Order of two Bloch levels at Γ in a body-centred cubic lattice with space group Ia3̄d

A particle in the infinite continuum has H = −∇² + V, with

V = C₁ + 0.3 C₂ + 0.4 C₃
C₁ = sin 2x cos y sin z + cyclic
C₂ = cos(2x + 2y) + cos(2x − 2y) + cyclic
C₃ = sin 3x sin 2y cos z − cos 3x sin y sin 2z + cyclic

Lengths are in units of a/2π and energies of (2πħ/a)²/2m, for a cube of side a. Reciprocal vectors G = (h, j, l) have integer entries with h + j + l even, and |G|² = h² + j² + l².

At Bloch vector k = (0, 0, 0), sector A is even under (x, y, z) → (x + π, −y, z), and odd under (x + π/2, z + π/2, y + π/2) and (−x, y, z + π). Sector B is odd under (−y + 3π/2, −x + π/2, z + π/2), (x + π/2, −z + 3π/2, −y + π/2) and (x + π, −y, z). Bound their lowest levels, E_A and E_B, and Δ = E_B − E_A. “+ cyclic” adds the two images, under x → y → z → x, of all the terms before it in its sum.

Bounds are rounded outwards (lower ones down, upper ones up). Percentages and bounds on Δ come from the printed numbers.

Term by term V ≥ −(1×3 + 0.3×6 + 0.4×6) = −7.2, and subdividing the cell proves V ≥ v = −1.02.

Sector A has symmetrized waves of kinetic energy 2, 4, 6, …, of which 19 are needed.

function | kinetic energy t | mean square
f₁ = cos y sin z | 2 | 1/4
f₂ = sin 2x | 4 | 1/2
f₃ = cos x sin 2y cos z + sin x sin y sin 2z | 6 | 1/4
f₄ = sin 2x cos 2y − sin 2x cos 2z | 8 | 1/2
f₅ = cos 3y sin z − cos y sin 3z | 10 | 1/2
f₆ = sin 2x cos 2y cos 2z | 12 | 1/8
f₇ = cos 3x sin 2y cos z − sin 3x sin y sin 2z | 14 | 1/4
f₈ = cos 2x cos 3y sin z + cos 2x cos y sin 3z | 14 | 1/4
f₉ = sin x sin 3y sin 2z − cos x sin 2y cos 3z | 14 | 1/4
f₁₀ = cos 4x cos y sin z | 18 | 1/8
f₁₁ = cos x sin 4y cos z − sin x sin y sin 4z | 18 | 1/4
f₁₂ = cos 3y sin 3z | 18 | 1/4
f₁₃ = sin 4x cos 2y + sin 4x cos 2z | 20 | 1/2
f₁₄ = sin 2x cos 4y + sin 2x cos 4z | 20 | 1/2
f₁₅ = sin 3x sin 3y sin 2z + cos 3x sin 2y cos 3z | 22 | 1/4
f₁₆ = sin 2x cos 4y cos 2z − sin 2x cos 2y cos 4z | 24 | 1/4
f₁₇ = cos 4x cos 3y sin z − cos 4x cos y sin 3z | 26 | 1/4
f₁₈ = cos x sin 4y cos 3z + sin x sin 3y sin 4z | 26 | 1/4
f₁₉ = cos 5x sin 2y cos z + sin 5x sin y sin 2z | 30 | 1/4

C₁f₁ = (1/4) f₂ + (1/4) f₃ + (1/4) f₄ − (1/4) f₆ + (1/4) f₉
C₂f₁ = −(1/2) f₁ − (1/2) f₅ + f₈ + (1/2) f₁₂
C₃f₁ = (1/4) f₃ − (1/4) f₄ + (1/2) f₆ − (1/4) f₇ + (1/4) f₉ + (1/4) f₁₁ − (1/4) f₁₄ + (1/4) f₁₅ + (1/4) f₁₆ − (1/4) f₁₈
Vf₁ = −0.15 f₁ + 0.25 f₂ + 0.35 f₃ + 0.15 f₄ − 0.15 f₅ − 0.05 f₆ − 0.1 f₇ + 0.3 f₈ + 0.35 f₉ + 0.1 f₁₁ + 0.15 f₁₂ − 0.1 f₁₄ + 0.1 f₁₅ + 0.1 f₁₆ − 0.1 f₁₈
C₁f₂ = (1/2) f₁ + (1/2) f₃ − (1/2) f₇ − (1/2) f₁₀
C₂f₂ = 2 f₆ + f₁₃
C₃f₂ = (1/2) f₃ − (1/2) f₅ + (1/2) f₉ + (1/2) f₁₅ + (1/2) f₁₇ − (1/2) f₁₉
Vf₂ = 0.5 f₁ + 0.7 f₃ − 0.2 f₅ + 0.6 f₆ − 0.5 f₇ + 0.2 f₉ − 0.5 f₁₀ + 0.3 f₁₃ + 0.2 f₁₅ + 0.2 f₁₇ − 0.2 f₁₉

So f₁ has energy θ = 2 − 0.15 = 1.85, and squared couplings (after normalization) w₂ = 0.25²×2 = 0.125, w₃ = 0.35² = 0.1225, w₄ = 0.15²×2 = 0.045, w₅ = 0.15²×2 = 0.045, w₆ = 0.05²/2 = 0.00125, w₇ = 0.1² = 0.01, w₈ = 0.3² = 0.09, w₉ = 0.35² = 0.1225, w₁₁ = 0.1² = 0.01, w₁₂ = 0.15² = 0.0225, w₁₄ = 0.1²×2 = 0.02, w₁₅ = 0.1² = 0.01, w₁₆ = 0.1² = 0.01 and w₁₈ = 0.1² = 0.01. Orthogonal to f₁ and f₂, H ≥ t + v ≥ 6 − 1.02 = 4.98. So E = 1.734 is a lower bound if the Schur complement of H − E on f₁ and f₂ is nonnegative. Each other function lowers that by at most the product of its couplings over t + v − E, which leaves 1/4 × [[a, b], [b, c]], with
a = 0.116 − 0.1225/3.246 − 0.045/5.246 − 0.045/7.246 − 0.00125/9.246 − 0.2225/11.246 − 0.0325/15.246 − 0.02/17.246 − 0.01/19.246 − 0.01/21.246 − 0.01/23.246 ≥ 0.0388
c = 4.532 − 0.49/3.246 − 0.08/7.246 − 0.18/9.246 − 0.29/11.246 − 0.125/15.246 − 0.18/17.246 − 0.04/19.246 − 0.04/23.246 − 0.04/27.246 ≥ 4.3008
|b| = |0.5 − 0.245/3.246 − 0.06/7.246 + 0.015/9.246 − 0.12/11.246 − 0.02/19.246| ≤ 0.4062
As a > 0 and ac ≥ b², E_A ≥ 1.734. From above, f₁ + u f₂ has energy (1.85 + u + 8 u²)/(1 + 2 u²), and u = −0.11 gives E_A ≤ 1.794.

Sector B starts at t = 2, 10, 12, …, of which 16 are needed.

function | t | mean square
g₁ = sin(x + y) + sin(x − y) + cyclic | 2 | 3
g₂ = sin 3x cos y − cos 3x sin z + cyclic | 10 | 3/2
g₃ = sin 2x sin 2y sin 2z | 12 | 1/8
g₄ = cos 3x cos 2y sin z + sin 3x cos y cos 2z + cyclic | 14 | 3/4
g₅ = cos 4x sin y cos z + cyclic | 18 | 3/8
g₆ = sin(3x + 3y) + sin(3x − 3y) + cyclic | 18 | 3
g₇ = sin 5x cos y + cos 5x sin z + cyclic | 26 | 3/2
g₈ = cos 4x sin 3y cos z − cos 4x sin y cos 3z + cyclic | 26 | 3/4
g₉ = cos 5x cos 2y sin z − sin 5x cos y cos 2z + cyclic | 30 | 3/4
g₁₀ = sin 5x cos 3y − cos 5x sin 3z + cyclic | 34 | 3/2
g₁₁ = cos 4x sin 3y cos 3z + cyclic | 34 | 3/8
g₁₂ = sin 4x sin 4y sin 2z + cyclic | 36 | 3/8
g₁₃ = sin 5x cos 3y cos 2z + cos 5x cos 2y sin 3z + cyclic | 38 | 3/4
g₁₄ = cos 5x cos 4y sin z + sin 5x cos y cos 4z + cyclic | 42 | 3/4
g₁₅ = sin 6x sin 2y sin 2z + cyclic | 44 | 3/8
g₁₆ = cos 6x sin 3y cos z + cos 6x sin y cos 3z + cyclic | 46 | 3/4

C₁g₁ = (1/2) g₁ + (1/2) g₂ + (3/2) g₃ − (1/2) g₄
C₂g₁ = −(1/2) g₁ + g₂ + 2 g₄ + (1/2) g₆
C₃g₁ = (1/2) g₂ + 3 g₃ + g₄ − g₅ − (1/2) g₆ − (1/2) g₈
Vg₁ = 0.35 g₁ + g₂ + 2.7 g₃ + 0.5 g₄ − 0.4 g₅ − 0.05 g₆ − 0.2 g₈
C₁g₂ = (1/4) g₁ + (3/2) g₃ + (1/4) g₄ − (1/2) g₅ − (1/4) g₇ − (1/4) g₈ − (1/4) g₉
C₂g₂ = (1/2) g₁ − (1/2) g₂ + g₄ + (1/2) g₇ − g₉ + (1/2) g₁₀
C₃g₂ = (1/4) g₁ + (1/2) g₂ + (3/2) g₃ − (1/2) g₅ − (1/4) g₈ + (1/4) g₉ + (1/4) g₁₀ + (1/2) g₁₁ + (1/2) g₁₂ − (1/4) g₁₃ + (1/4) g₁₄ − (1/2) g₁₅ − (1/4) g₁₆
Vg₂ = 0.5 g₁ + 0.05 g₂ + 2.1 g₃ + 0.55 g₄ − 0.7 g₅ − 0.1 g₇ − 0.35 g₈ − 0.45 g₉ + 0.25 g₁₀ + 0.2 g₁₁ + 0.2 g₁₂ − 0.1 g₁₃ + 0.1 g₁₄ − 0.2 g₁₅ − 0.1 g₁₆

Here θ = 2 + 0.35 = 2.35, and w₂ = 1²/2 = 0.5, w₃ = 2.7²/24 = 0.30375, w₄ = 0.5²/4 = 0.0625, w₅ = 0.4²/8 = 0.02, w₆ = 0.05² = 0.0025 and w₈ = 0.2²/4 = 0.01. Keeping g₁ and g₂, with E = 2.251 below 12 − 1.02:
a = 0.099 − 0.30375/8.729 − 0.0625/10.729 − 0.0225/14.729 − 0.01/22.729 ≥ 0.0564
c = 3.8995 − 0.18375/8.729 − 0.075625/10.729 − 0.06125/14.729 − 0.035625/22.729 − 0.050625/26.729 − 0.03625/30.729 − 0.005/32.729 − 0.0025/34.729 − 0.0025/38.729 − 0.005/40.729 − 0.0025/42.729 ≥ 3.8621
|b| = |0.5 − 0.23625/8.729 − 0.06875/10.729 − 0.035/14.729 − 0.0175/22.729| ≤ 0.4634
As a > 0 and ac ≥ b², E_B ≥ 2.251. From above, g₁ + u g₂ has energy (2.35 + u + 5.025 u²)/(1 + 0.5 u²), and u = −0.13 gives E_B ≤ 2.286.

So far 0.457 ≤ Δ ≤ 0.552, which already puts A lower. Now let P project on a sector's n functions of least kinetic energy, listed above or not. Ritz's upper bound ignores the rest. Schur's lower bound keeps the couplings to them, but lowers V to −1.02 among them. Aronszajn's lowers W = V + 1.02 ≥ 0 to WP(PWP)⁻¹PW, and also bounds the second level, which Temple's inequality needs.

sector | n | Ritz (upper) | Schur | Aronszajn | Temple | (upper − best lower)/splitting | time
A | 1 | 1.85 | 1.67 | 1.70 | 1.36 | 29% | 3 ms
A | 3 | 1.778 | 1.742 | 1.743 | 1.611 | 6.9% | 5 ms
A | 9 | 1.7506 | 1.7467 | 1.7467 | 1.7195 | 0.77% | 4 ms
A | 20 | 1.747026 | 1.746983 | 1.746984 | 1.746404 | 0.0083% | 6 ms
A | 44 | 1.7469874 | 1.7469856 | 1.7469856 | 1.7469476 | 0.00035% | 9 ms
B | 1 | 2.35 | 2.23 | 2.24 | 2.22 | 22% | 4 ms
B | 3 | 2.2605 | 2.2552 | 2.2552 | 2.2522 | 1.0% | 3 ms
B | 8 | 2.25580 | 2.25567 | 2.25567 | 2.25528 | 0.026% | 4 ms
B | 19 | 2.25567712 | 2.25567705 | 2.25567705 | 2.25567662 | 1.4×10⁻⁵% | 9 ms

Hence 0.50868965 ≤ Δ ≤ 0.50869152, and A is lower. Among all the levels at this k (uncertified), E_A is shared by bands 4 to 6 and E_B is band 10.

First-order perturbation theory gives Δ = 0.5. Second order gives 1.85 − 0.125/2 − 0.1225/4 − 0.045/6 − 0.045/8 − 0.00125/10 − 0.2225/12 − 0.0325/16 − 0.02/18 − 0.01/20 − 0.01/22 − 0.01/24 ≈ 1.7206 for A, which is provably too low, by about 5.2% of |Δ|. For B it gives 2.35 − 0.5/8 − 0.30375/10 − 0.0625/12 − 0.0225/16 − 0.01/24 ≈ 2.2501, which is provably too low, by about 1.1% of |Δ|.

Against E_A ≈ 1.746986 (from a more precise calculation), at n = 9 the Ritz value, 1.750549, is 0.003563 too high and the Schur bound, 1.746740, is 0.000246 too low. The omitted part of the state has mean kinetic energy 20 and mean potential 0.1 (uncertified), where the bound assumes −1.02. Giving every omitted function the least of their kinetic energies, 18, makes the Schur bound 1.746167, which multiplies its error by 3.3. Using the floor −7.2 instead makes the Schur bound 1.744531, which multiplies its error by 10.